Two qubits with Heisenberg exchange, and one mode with rotating-wave coupling

With Pauli matrices X, Y, Z and an untruncated oscillator a, in units of a's quantum,
H = 0.25(Z₁ + Z₂) + 0.5(X₁X₂ + Y₁Y₂ + Z₁Z₂) + a†a + [(0.6X₂ − 0.6iY₂)a† + h.c.].
Bound the ground energy E from below, by sums of squares and by constraints on the ground state's moments.

Bounds are rounded outwards (lower ones down, upper ones up). Gaps and percentages come from the printed numbers.

H is real and commutes with Z₁Z₂(−1)^(a†a). A Ritz state with up to 2 quanta gives E ≤ −1.79074086, which is S ≈ 0.291 below the uncoupled level at −1.500. Dropping the square A†A with A = 0.6X₂ − 0.6iY₂ + a leaves −0.72 + 0.25Z₁ − 0.47Z₂ + 0.5(X₁X₂ + Y₁Y₂ + Z₁Z₂), so E ≥ −2.4523, a gap of 2.3 S.

Any other squares A†A may be dropped too, if what remains acts on the qubits alone. Letting A combine a, a† and qubit operators of the same symmetry gives −1.8486, closing 91% of that gap. Further terms in A, the best pair first, with the runners-up in brackets:
Z₂a and Z₂a†: −1.79074087, 99.999998% closed (in their place, the pair with Z₁Z₂a would reach about −1.79074087 and that with Z₁a −1.80005221).

Pruned and rounded, such a certificate is H = R + Σ Qᵢⱼvᵢ†vⱼ, with Q positive semidefinite and given by its lower triangle:
v = (X₂, iY₂, iZ₁Y₂, a, a†, Z₂a, Z₂a†),
Q = [0.65; −0.106, 0.042; −0.508, 0.061, 0.42; 0.3, −0.1, −0.187, 0.415; 0.227, −0.027, −0.187, 0.084, 0.085; −0.3, 0.1, 0.187, −0.084, −0.084, 0.415; 0.227, −0.027, −0.187, 0.084, 0.084, −0.084, 0.085].
Expanding reproduces H's terms with oscillators, here up to adjoints:
X₂a: 0.3 + 0.227 + 0.1 − 0.027 = 0.6
iY₂a: 0.3 + 0.227 + 0.1 − 0.027 = 0.6
a†a: 0.415 + 0.085 + 0.415 + 0.085 = 1
Z₁X₂a: 0.187 − 0.187 = 0
iZ₁Y₂a: 0.187 − 0.187 = 0
a²: 0.084 − 0.084 = 0
Z₂a²: 0.084 − 0.084 = 0
Z₂a†a: −2·0.084 + 2·0.084 = 0
What remains is R = −1.282 + 0.128Z₁ − 0.13Z₂ + 0.5(X₁X₂ + Y₁Y₂) − 0.516Z₁Z₂, whose lowest eigenvalue gives E ≥ −1.8. This short version closes 99% of the first gap.

Allowing every A that is linear in the oscillator is the same as minimizing ⟨H⟩ over moments of degree 2 with all ⟨A†A⟩ ≥ 0, and gives −1.79074087. An eigenstate also has ⟨[H, O]⟩ = 0.
A ground state has ⟨O†[H, O]⟩ ≥ 0 as well, since O cannot lower its energy. One case limits the fourth moment:
O = a²: ⟨1.2X₂a†²a − 1.2iY₂a†²a + 2a†²a²⟩ ≤ 0.

With O running over the products whose commutator fits the degree, and ⟨Oᵢ†[H, Oⱼ]⟩ a positive matrix, these constraints leave the bound at −1.79074087, a gap of 3.4e-8 S, both at degree 2 (27 moments, 30 ms) and at degree 4 (65 moments, 60 ms). The solver's residuals are bounded with the ground state's ‖aᵏψ‖ ≤ 1.2ᵏ, which follows from taking those powers for O. Maximizing ⟨H⟩ under all the constraints gives E ≤ −1.7907408 with no trial state.

With ⟨H⟩ held below the Ritz bound, the squares and commutators of degree 4, with the limits on fourth moments, enclose these moments of the equal mixture of ground states:
moment | optimum with squares of degree 2 (uncertified) | proved
⟨Z₁⟩ | −0.328 | [−0.3276, −0.3275]
⟨Z₂⟩ | 0.120 | [0.1203, 0.1204]
⟨X₁X₂⟩ | −0.868 | [−0.8681, −0.8680]
⟨Y₁Y₂⟩ | −0.868 | [−0.8681, −0.8680]
⟨Z₁Z₂⟩ | −0.793 | [−0.7929, −0.7928]
⟨X₂a⟩ | −0.241 | [−0.2409, −0.2408]
⟨iY₂a⟩ | −0.241 | [−0.2409, −0.2408]
⟨a²⟩ | within 1e-4 of 0 | [−0.0001, 0.0001]
⟨a†a⟩ | 0.104 | [0.1035, 0.1036]